A donor and its image at an impenetrable interface

Let r₁ and r₂ be the distances from z = −1 and z = 1 on the axis. An electron is kept to z > 0, with ψ = 0 on the boundary and H = −½∇² − 0.8/r₁ − 1/r₂ (its own image is neglected), in effective atomic units. Enclose E, the lowest level with L_z = 1, in the 3D continuum.

Bounds are rounded outwards (lower ones down, upper ones up), as are the least and greatest ratios before they are added. Gaps come from the printed numbers.

Removing the wall and merging the charges gives E ≥ −81/200. Dropping the image and moving the wall up to the nucleus instead gives E ≤ −1/18.

With ξ, η = (r₁ ± r₂)/2 and ψ = (x + iy) f(ξ)g(η), 2r₁r₂(H − ε)ψ/ψ = α(ξ) + β(η), where
  αf = (1 − ξ²)f″ − 4ξf′ − (2εξ² + 3.6ξ)f,
  βg = (η² − 1)g″ + 4ηg′ + (2εη² − 0.4η)g.
For positive f and g that vanish at the wall, min α + min β ≥ 0 proves E ≥ ε, and max α + max β ≤ 0 proves E ≤ ε, since (H − ε)ψ/ψ then has one sign (Barta). Write ε = −p²/2. Put t = (ξ − 1)/(ξ + 1) in f and η = 1 − t in g, with derivatives in t from now on. The form f = e^(−pξ)(ξ + 1)^σ u(t), with σ = 1.8/p − 2, keeps α bounded. When a quotient's numerator and denominator are expanded in t^j(1 − t)^(n − j), it is a weighted mean of the ratios of their coefficients.

At p = 0.619:
  383161αu = −(383161t − 766322t² + 383161t³)u″ − (766322 − 1019272.636t − 695756t²)u′ − (979616.612079 + 663722t)u,
  u = 9 + 4t,
  α = (−11881837.508711 − 5814873.904316t + 128136t²)/[383161(9 + 4t)],
  with ratios −11881837.508711/3448449 ≈ −3.4456, −29578548.921738/8429542 ≈ −3.5089, −17568575.413027/4981093 ≈ −3.5271.
  βg = −(2t − t²)g″ − (4 − 4t)g′ − (0.783161 − 1.166322t + 0.383161t²)g, and a finite β needs g″(1) = 0,
  g = (1 − t)(19 − 2t + t²) = 19 − 21t + 3t² − t³,
  β = (69.119941 − 12.27356t + 7.604136t² + 1.932644t³ − 0.383161t⁴)/(19 − 2t + t²),
  with ratios 69.119941/19 ≈ 3.6379, 264.206204/74 ≈ 3.5704, 385.503102/109 ≈ 3.5367, 256.8/72 ≈ 3.5667, 66/18 ≈ 3.6667.
Since −3.528 + 3.536 > 0, E ≥ −0.19159.

At p = 0.612:
  289αu = −(289t − 578t² + 289t³)u″ − (578 − 741.472t − 544t²)u′ − (768.684784 + 528t)u,
  u = 2 + t,
  α = (−2115.369568 − 1083.212784t + 16t²)/[289(2 + t)],
  with ratios −2115.369568/578 ≈ −3.660, −5313.95192/1445 ≈ −3.677, −3182.582352/867 ≈ −3.671.
  βg = −(2t − t²)g″ − (4 − 4t)g′ − (0.774544 − 1.149088t + 0.374544t²)g,
  g = (1 − t)(41 − 3t + t³) = 41 − 44t + 3t² + t³ − t⁴,
  β = (144.243696 + 13.43624t − 48.803568t² + 28.349088t³ + 1.149088t⁴ − 0.374544t⁵)/(41 − 3t + t³),
  with ratios 144.243696/41 ≈ 3.518, 734.65472/202 ≈ 3.637, 1447.378352/398 ≈ 3.637, 1404.992784/393 ≈ 3.575, 686.4/195 ≈ 3.520, 138/39 ≈ 3.538.
Since −3.65 + 3.64 < 0, E ≤ −0.18727.

Polynomials fitted to flatten α and β do better, and are checked exactly. Numerical solutions guide the fits and each ε. The ranges are taken at ε ≈ E, and gaps are relative to the free level's binding 1/8 for charge 1.
degree | range of α | range of β | lower | upper | relative gap | seconds
2 | 1.8e-5 | 0.78 | −0.202 | −0.178 | 0.19 | 0.1
3 | 5.7e-7 | 0.095 | −0.1900 | −0.1874 | 0.021 | 0.1
4 | 3.7e-8 | 0.030 | −0.18985 | −0.18904 | 0.0065 | 0.1
6 | 4.2e-10 | 0.0013 | −0.189479 | −0.189444 | 2.8e-4 | 0.1
8 | 1.0e-11 | 5.4e-5 | −0.1894630 | −0.1894615 | 1.2e-5 | 0.1
11 | 1.0e-13 | 4.3e-7 | −0.189462273 | −0.189462261 | 9.6e-8 | 0.2
α and β approach the separation constants −3.586 and 3.586 (uncertified).

Varying the nucleus's z:
nucleus's z | lower | upper
0.7 | −0.18606 | −0.18605
0.9 | −0.18831 | −0.18830
1 | −0.18947 | −0.18946
1.4 | −0.19398 | −0.19397